Two electrons in an oblate quantum dot

Two electrons in a trap with frequencies 1, 1 and 2 have the relative Hamiltonian H = p² + ¼[x² + y² + 4z²] + λ/r on ℝ³, in oscillator units, with λ = 20. E₁ ≤ E₂ ≤ … are its singlet levels that are even in z, with angular momentum 0 about that axis.

Bounds, including ρ, are rounded outwards (lower ones down, upper ones up). Gaps come from the printed numbers.

At λ = 0, the levels 2(i + ½) + (j + 1), with i even and j = 0, 2, …, begin with 2 at (0, 0), 4 at (0, 2), 6 at (0, 4), 6 at (2, 0), 8 at (0, 6), 8 at (2, 2), 10 at (0, 8), 10 at (2, 4), 10 at (4, 0) and 12 at (0, 10). The tangent 20/r ≥ 30/3.46 − 10r²/3.46³ takes 0.96568 off each squared trap frequency, leaving modes 1.7419 and 0.1853. So E₁ ≥ 9.726 from 8.6705 + 0.5 × 1.7419 + 1 × 0.1853 and E₂ ≥ 10.097 from 8.6705 + 0.5 × 1.7419 + 3 × 0.1853.

Trial functions are rᵏ Y(l, m = 0) exp(−0.35r²), with θ the angle from the z axis and |l| ≤ k ≤ D. H sends rᵏ to [l(l + 1) − k(k + 1)]rᵏ⁻² + λrᵏ⁻¹ + (1.4k + 2.1)rᵏ + (−0.24 + 0.75 cos²θ)rᵏ⁺², and between l = 0, 2 and 4, cos²θ has diagonal 1/3, 11/21, 39/77 and couplings √(4/45) and √(16/245).

Levels rise with λ, and if Eₙ₊₁ ≥ ρ, a state with mean η < ρ and variance σ² proves Eₙ ≥ η − σ²/(ρ − η). So start from E₁₀ ≥ 12, and raise λ while the Ritz value of E₉ (D = 28) stays under that.
λ | Ritz values just below η | η − σ²/(ρ − η) | from here on
3.5 | 9.35, 9.79, 11.18, 11.48 | 11.8318 − (2.3×10⁻⁹)/(12 − 11.8318) | E₉ ≥ 11.831
4 | 8.29, 9.53, 10.03, 11.35 | 11.6824 − (2.4×10⁻⁹)/(11.831 − 11.6824) | E₈ ≥ 11.682
4.5 | 8.05, 8.54, 9.72, 10.26 | 11.5124 − (3.5×10⁻¹⁰)/(11.682 − 11.5124) | E₇ ≥ 11.512
7 | 7.66, 9.11, 9.64, 10.64 | 11.3441 − (5.8×10⁻¹⁰)/(11.512 − 11.3441) | E₆ ≥ 11.344
8.5 | 6.64, 8.29, 9.73, 10.24 | 11.1876 − (9.9×10⁻¹¹)/(11.344 − 11.1876) | E₅ ≥ 11.187
10.5 | 7.40, 9.06, 10.51 | 10.9900 − (5.3×10⁻¹¹)/(11.187 − 10.9900) | E₄ ≥ 10.989
11.5 | 7.76, 9.43 | 10.8842 − (2.7×10⁻¹¹)/(10.989 − 10.8842) | E₃ ≥ 10.884
15.5 | 9.11 | 10.7881 − (8.7×10⁻¹²)/(10.884 − 10.7881) | E₂ ≥ 10.788

At λ = 20, take ρ = 10.788. The same inequality, Temple's, now bounds E₁ from the unrounded η and σ². E₁'s gap is relative to its Coulomb shift 8.48.
D | functions | E₁ | σ² for E₁ | gap | time
4 | 9 | ≤ 10.903 | 3.3 | – | 7 ms
6 | 16 | [7.13, 10.57] | 0.77 | 41% | 8 ms
8 | 25 | [10.04, 10.50] | 0.13 | 5.4% | 10 ms
12 | 49 | [10.4769, 10.4817] | 0.0014 | 0.057% | 20 ms
16 | 81 | [10.481547, 10.481576] | 8.6×10⁻⁶ | 0.00034% | 40 ms
24 | 169 | [10.481575387, 10.481575389] | 1.3×10⁻¹⁰ | 2.4×10⁻⁸% | 0.10 s
Neither 4 nor 10.097 could have served as Temple's ρ for E₁. E₁'s trial state has weights 0.5426, 0.3486, 0.0916, 0.0152, 0.0018, 0.0002 in l = 0, 2, 4, 6, 8, 10, and under 0.0001 in each other l.